A donor off centre in a square quantum well

An electron between hard walls at z = 0 and 0.75 has H = ½p² − 1/r, with r measured from z = 0.1875 on the axis, in effective atomic units. In the continuum, enclose E, the third level with L_z = 0, measured from (8/9)π².

Bounds are rounded outwards (lower ones down, upper ones up), with the costs Δ rounded down, and θ and the lowest K up. Percentages come from the printed bounds, and the one after “at most” is rounded up.

With ρ the distance in the plane, 1/r ≤ 1/ρ gives the two-dimensional level n = 5/2, E ≥ −2/25.

Subband n is sin(nπz/0.75). The next six subbands, 2, 3, 4, 5, 6 and 7, cost 3, 8, 15, 24, 35 and 48 times (8/9)π² more than the lowest, or at least Δ = 26.3, 70.1, 131, 210, 307 and 421. Hydrogen's ground state gives ⟨1/r⟩ ≤ √(2⟨K⟩) for the whole kinetic energy K. The ratio of that bound to K's excess over the threshold falls as K grows. So in the higher subbands it is greatest at their lowest K, about 35.1, where it's √70.2/26.3 ≤ θ = 0.32. So 0.68Δ is left after the attraction. Let V(ρ) be the elements of 1/r from the lowest subband, with V₁ the diagonal one. Keeping that subband alone, the planar well of depth V₁ bounds E from above. Completing a square with each higher subband's remaining cost gives the deeper well W = V₁ + ΣV²/(0.68Δ), which bounds it from below. The table shows three of the V. Its W sums five, unrounded, and charges the rest of the variance to the sixth Δ.
ρ | 1/ρ | V₁ | V to 2 | V to 3 | V to 4 | variance of 1/r | W | 1/ρ + 0.0001
0.03 | 33.3 | 8.52 | 6.0 | 2.3 | −0.87 | 60 | 10.8 | 33.3
0.06 | 16.7 | 6.69 | 3.7 | 0.92 | −0.65 | 18 | 7.51 | 16.7
0.1 | 10.0 | 5.36 | 2.3 | 0.27 | −0.42 | 5.9 | 5.66 | 10.0
0.3 | 3.33 | 2.76 | 0.44 | −0.086 | −0.041 | 0.20 | 2.77 | 3.33
0.6 | 1.67 | 1.56 | 0.090 | −0.030 | 1.5e-4 | 0.0090 | 1.56 | 1.67
1 | 1.00 | 0.975 | 0.023 | −0.0088 | 0.0010 | 6.0e-4 | 0.975 | 1.00
3 | 0.333 | 0.332 | 9.3e-4 | −3.9e-4 | 7.0e-5 | 1.0e-6 | 0.332 | 0.333
6 | 0.167 | 0.167 | 1.2e-4 | −4.9e-5 | 9.2e-6 | 1.6e-8 | 0.167 | 0.167
10 | 0.100 | 0.100 | 2.5e-5 | −1.1e-5 | 2.0e-6 | 7.6e-10 | 0.100 | 0.100
30 | 0.0333 | 0.0333 | 9.4e-7 | −4.0e-7 | 7.5e-8 | 1.0e-12 | 0.0333 | 0.0334
The last column is proved to exceed W, so E ≥ −0.0001 − 1²/(2·2.5²) ≥ −0.0801, which gains nothing. The mean squared separation along z is 0.5625·(7/48 − 0.5/π²) ≈ 0.0535, so far out V₁ ≈ 1/ρ − 0.0268/ρ³.

Fine staircases put V₁'s level between −0.069821 and −0.069735, so E ≤ −0.069735. All the V² add up to the variance of 1/r in the lowest subband, so W's sum can stop after a few terms, with the remainder charged to the next Δ:
terms | next Δ | lower | gap/binding | seconds
0 | 26.3 | −0.070581 | 1.2% | 0.7
1 | 70.1 | −0.070403 | 0.96% | 0.9
2 | 131 | −0.070362 | 0.90% | 0.8
3 | 210 | −0.070345 | 0.87% | 0.7
5 | 421 | −0.070335 | 0.86% | 0.7
So one subband misses at most 0.87% of the binding energy, which is taken at the upper bound. The staircases' own error is 14% of the last gap.

The one-subband state has ⟨ρ⟩ ≈ 10.9 and ⟨V₁⟩ ≈ 0.134, and ⟨V²⟩/Δ is 0.0083/26.3 ≈ 3.2e-4 for 2, 7.0e-4/70.1 ≈ 1.0e-5 for 3, 2.0e-4/131 ≈ 1.5e-6 for 4, 9.1e-4/210 ≈ 4.3e-6 for 5 and 8.2e-4/307 ≈ 2.7e-6 for 6 (uncertified).

Moving the donor (at the centre only odd n couple):
its z | θ | lower | upper | gap/binding
0.375 | 0.18 | −0.073113 | −0.072835 | 0.38%
9/32 | 0.32 | −0.072474 | −0.071964 | 0.71%
0.1875 | 0.32 | −0.070335 | −0.069735 | 0.86%
0.09375 | 0.32 | −0.067377 | −0.067030 | 0.52%
0 | 0.32 | −0.064750 | −0.064579 | 0.26%
−0.1875 | 0.32 | −0.0608992 | −0.0608092 | 0.15%